Quantum free energy of scalar vibrations on the square-centred square–octagon lattice at T = 1/2

The infinite square-centred square–octagon lattice has sites A to E in each cell (r₁,r₂). The bonds are A–B, A–C, A–D, A–E(0,−1), B–C, B–D(−1,0), B–E, C–D, C–E, D–E and their translates, where a bare letter means cell 0. Each site has one displacement u, with mass 1. Bonds have energy ½κ(u − u′)², with κ = 1 on every bond. With ħ and Boltzmann's constant 1, bound W, the excess of the quantum over the classical free energy per mode.

Bounds are rounded outwards (lower ones down, upper ones up), and the gaps between them come from the printed numbers.

W is the mean of g = T ln(sinh y/y), y = √x, over the eigenvalues x = ω² of D, the matrix of force constants. As a sum of T ln(1 + x/ν²) over Matsubara frequencies ν, g(x) has derivatives of alternating sign. The largest absolute row sum of D is 8, so x ≤ 8.

Summing the squares in a row of Dᵏ gives the diagonal of D²ᵏ.
At A, B, D and E, D²: 4² + 4×1² = 20; D⁴: 20² + 8² + 2×7² + 6² + 3² + 5×1² = 612; D⁶: 108² + 55² + 2×46² + 33² + 32² + 4×11² + 10² + 2×3² + 8×1² = 21644.
At C, D²: 4² + 4×1² = 20; D⁴: 20² + 4×6² + 4×1² = 548; D⁶: 104² + 4×33² + 4×10² + 12×1² = 15584; D⁸: 548² + 4×180² + 4×76² + 8×13² + 4×12² + 4×3² + 8×1² = 454980.

For k = 0, 1, …, the moments mₖ = ⟨xᵏ⟩ begin 1, 4, 20, 536/5, 2996/5, 3456, 20432, 616104/5. The means of (8 − x)xᵏ begin 4, 12, 264/5, 1292/5, 6688/5, 7216.

A Gauss, Radau or Lobatto rule replaces the spectrum by a few weighted nodes with the same moments up to order K, fixing none, one or both ends of x's range as nodes. The others are the roots of a polynomial that is orthogonal under the weight which vanishes at those ends. The rule integrates a Hermite interpolant of g, whose remainder has one sign, so rules with a node at 0 give lower bounds and the others upper bounds.
K = 1: Lobatto gives (1/2) g(0) + (1/2) g(8), so W ≥ 0.273.
   Gauss gives g(4), so W ≤ 0.298.
K = 2: Radau gives (1/5) g(0) + (4/5) g(5), so W ≥ 0.2906.
   Radau gives (4/5) g(3) + (1/5) g(8) ≈ 0.18312 + 0.10921, so W ≤ 0.2924.
K = 3: Lobatto gives (7/44) g(0) + (25/33) g(22/5) + (1/12) g(8) ≈ 0 + 0.24564 + 0.04550, so W ≥ 0.29114.
   Gauss, from the roots of 5x² − 34x + 36, gives 0.356326 g((17 − √109)/5) + 0.643674 g((17 + √109)/5) ≈ 0.037382 + 0.253915, so W ≤ 0.29130.
K = 4: Radau, from the roots of 45x² − 395x + 769, gives (89/769) g(0) + 0.4017539 g(2.914624) + 0.4825114 g(5.863154) ≈ 0 + 0.089543 + 0.201687, so W ≥ 0.291230.
   Radau, from the roots of 105x² − 625x + 489, gives 0.279467 g(0.926662) + 0.680243 g(5.02572) + (89/2209) g(8) ≈ 0.0209510 + 0.2482967 + 0.0219994, so W ≤ 0.291248.

Gaps are relative to the last row's midpoint, W ≈ 0.291.
K | W ≥ | W ≤ | gap/W
5 | 0.2912358 | 0.2912380 | 0.00076%
6 | 0.29123734 | 0.29123753 | 6.5×10⁻⁵%
These rules and 20 exact moments took 0.07 s. The Wigner–Kirkwood series begins 1/3 − 1/18 + 268/14175 − 107/13500 ≈ 0.2888. At K = 6, knowing only x ≤ 16 gives W ≤ 0.29123764, and having no ceiling W ≤ 0.29123791, which multiply the gap by 1.6 and 3.0.

The derivatives of √x and ln x alternate too, so the K = 6 rules put the zero-point energy per mode at 0.939 ≤ ⟨ω⟩/2 ≤ 0.950. For the classical free energy T⟨ln(ω/T)⟩ they give only the upper bound 0.6265, since the lower rule has a node at ω = 0.